⁷⁰Br in the p3/2–f5/2–p1/2 shell model with pairing and quadrupole forces, spin 0

⁷⁰Br is modelled as seven protons and seven neutrons outside an inert ⁵⁶Ni core, in the finite basis of the orbits 1p3/2, 0f5/2 and 1p1/2 at ε = 0, 0.8 and 1.1 MeV. They interact only through isovector pairing of time-reversed states, with G = 0.3 MeV (so that a J = 0 pair in one orbit gains (j + ½)G), and the force −0.1 MeV·(r₁r₂/b²)² P₂(cos θ₁₂) between distinct nucleons, for oscillator orbitals of length b. Bound E, the lowest of the 2,533 levels with spin I = 0.

Bounds are rounded outwards (lower ones down, upper ones up). Gaps come from the printed numbers, and each set of other percentages is rounded to sum to 100%, counting any unlisted rest.

Diagonal elements of the interaction V, in MeV:
p3/2–p3/2, J = 0…3: −1.00, −0.08, 0.24, −0.08
p3/2–f5/2, J = 1…4: −0.35, 0.10, 0.20, −0.15 (T = 0) and −0.30, −0.01, 0.31, −0.08 (T = 1)
p3/2–p1/2, J = 1, 2: −0.41, −0.08 (T = 0) and 0.41, 0.08 (T = 1)
f5/2–f5/2, J = 0…5: −1.36, −0.30, −0.05, 0.19, 0.23, −0.17
f5/2–p1/2, J = 2, 3: 0.06, −0.28 (T = 0) and −0.06, 0.28 (T = 1)
p1/2–p1/2, J = 0, 1: −0.30, 0
Between J = 0 pairs in p3/2, f5/2, p1/2, V ≈ [−1.00, −0.83, −1.00; −0.83, −1.36, −1.00; −1.00, −1.00, −0.30].

Average over all determinants of protons (p3/2)⁴ (f5/2)³, neutrons (p3/2)⁴ (f5/2)³. Pair counts times means of the unrounded V, isospin 0 then 1, are 10·(−0.0810) + 18·0.0350 for p3/2–p3/2, 12·(−0.0200) + 36·0.0200 for p3/2–f5/2 and 5.25·(−0.0661) + 9.75·0.0326 for f5/2–f5/2. With Σε = 4.8, this centroid, taken without regard to spin, is 5.07.

H is the sum over 91 pairs of V + (ε₁ + ε₂)/13, whose lowest eigenvalues, with their (J, T), are at least −2.732 (0, 1), −0.946 (1, 0), −0.773 (1, 0), −0.671 (2, 0) and −0.638 (2, 1). So E ≥ 91·(−2.732) ≥ −248.62. By Yang's bound one pair state holds at most 14·12/(2·24) = 7/2 pairs, so filling the multiplets gives E ≥ (21/2)·(−2.732) + (21/2)·(−0.946) + (21/2)·(−0.773) + (35/2)·(−0.671) + 42·(−0.638) ≥ −85.28.

Minimizing ⟨H⟩ over two-body density matrices that obey necessary conditions gives a lower bound. Coupled to good angular momentum, the matrix has 63 entries, with ⟨I²⟩ = 0. D, Q and G require ⟨O†O⟩ ≥ 0 for O = aa, a†a† and a†a, and T1 and T2 require ⟨O†O + OO†⟩ ≥ 0 for a†a†a† and a†a†a, in blocks labelled by the rank and isospin of O. Where a row's optimum clearly violates a block not yet imposed, one is named.
conditions | blocks, largest size | E ≥ | gap | violated eigenvalue | time
D | 10, 5 | −158.17 | 1800% | G(1, 0): −11 | 30 ms
DQ | 20, 5 | −75.66 | 840% | G(1, 0): −4.2 | 50 ms
DG | 22, 8 | −15.35 | 138% | Q(2, 1): −0.17 | 80 ms
DQG | 32, 8 | −11.52 | 93% | T2(3/2, 1/2): −0.27 | 0.1 s
+T1 | 45, 22 | −8.73 | 61% | T2(7/2, 1/2): −0.12 | 0.2 s
+T2 | 60, 66 | −5.54 | 24% | – | 2 s
From above, diagonalization (69,784 states, 9 s) gives −3.52. So −5.54 ≤ E ≤ −3.52 MeV, with the lower bound from the +T2 row, whose own certificate isn't printed. Gaps to that upper bound are shares of 8.59 MeV, the trial state's gain below the centroid.

In the trial state, the DQG certificate's squares make up its gap of 8.00 MeV (G 57%, Q 43%). Of its 12 G blocks, these matter most. Listed, from unrounded values, are the lowest eigenvalue at the DQ optimum, the MeV lost if the block is dropped, its squares' value in the trial state, and the main transitions in its leading square (where that is well determined).
block | eigenvalue | loss | value | transitions
(0, 1) | −1.64 | 3.7 | 0.75 | 40% f5/2→f5/2, 35% p1/2→p1/2, 25% p3/2→p3/2
(1, 0) | −4.19 | 3.2 | 0.32 | –
(2, 0) | −3.31 | 1.1 | 0.48 | 34% p1/2→f5/2, 24% f5/2→p1/2, 19% p1/2→p3/2
(1, 1) | −1.83 | 1.1 | 0.96 | 38% f5/2→p3/2, 24% f5/2→f5/2, 19% p1/2→p1/2
(3, 0) | −2.59 | 1.0 | 0.44 | 52% p1/2→f5/2, 37% f5/2→p1/2, 4% f5/2→f5/2
(5, 0) | −0.94 | 0.21 | 0.18 | 100% f5/2→f5/2
(2, 1) | −0.81 | 0.19 | 0.98 | 35% p1/2→p3/2, 22% f5/2→p1/2, 20% f5/2→p3/2
(0, 0) | 3.50 | 0.16 | 0.20 | –

The orbits' occupations (uncertified), and the number of pairs in the fullest J = 0 isotriplet:
optimum | p3/2 | f5/2 | p1/2 | pairs
DQ | 5.41 | 6.79 | 1.81 | 29.95
DQG | 5.06 | 7.02 | 1.93 | 4.51
+T1 | 5.59 | 7.04 | 1.37 | 4.53
+T2 | 5.82 | 6.99 | 1.19 | 3.40
diagonalization | 5.86 | 6.69 | 1.45 | 3.58

With ⟨H⟩ ≤ −3.52 added, the last rung proves that the lowest state has, on average, 3.67 to 7.56 nucleons in p3/2, 4.73 to 9.03 in f5/2 and 0.19 to 3.19 in p1/2. So p3/2 holds at least 0.44 fewer than the 8 of simple filling.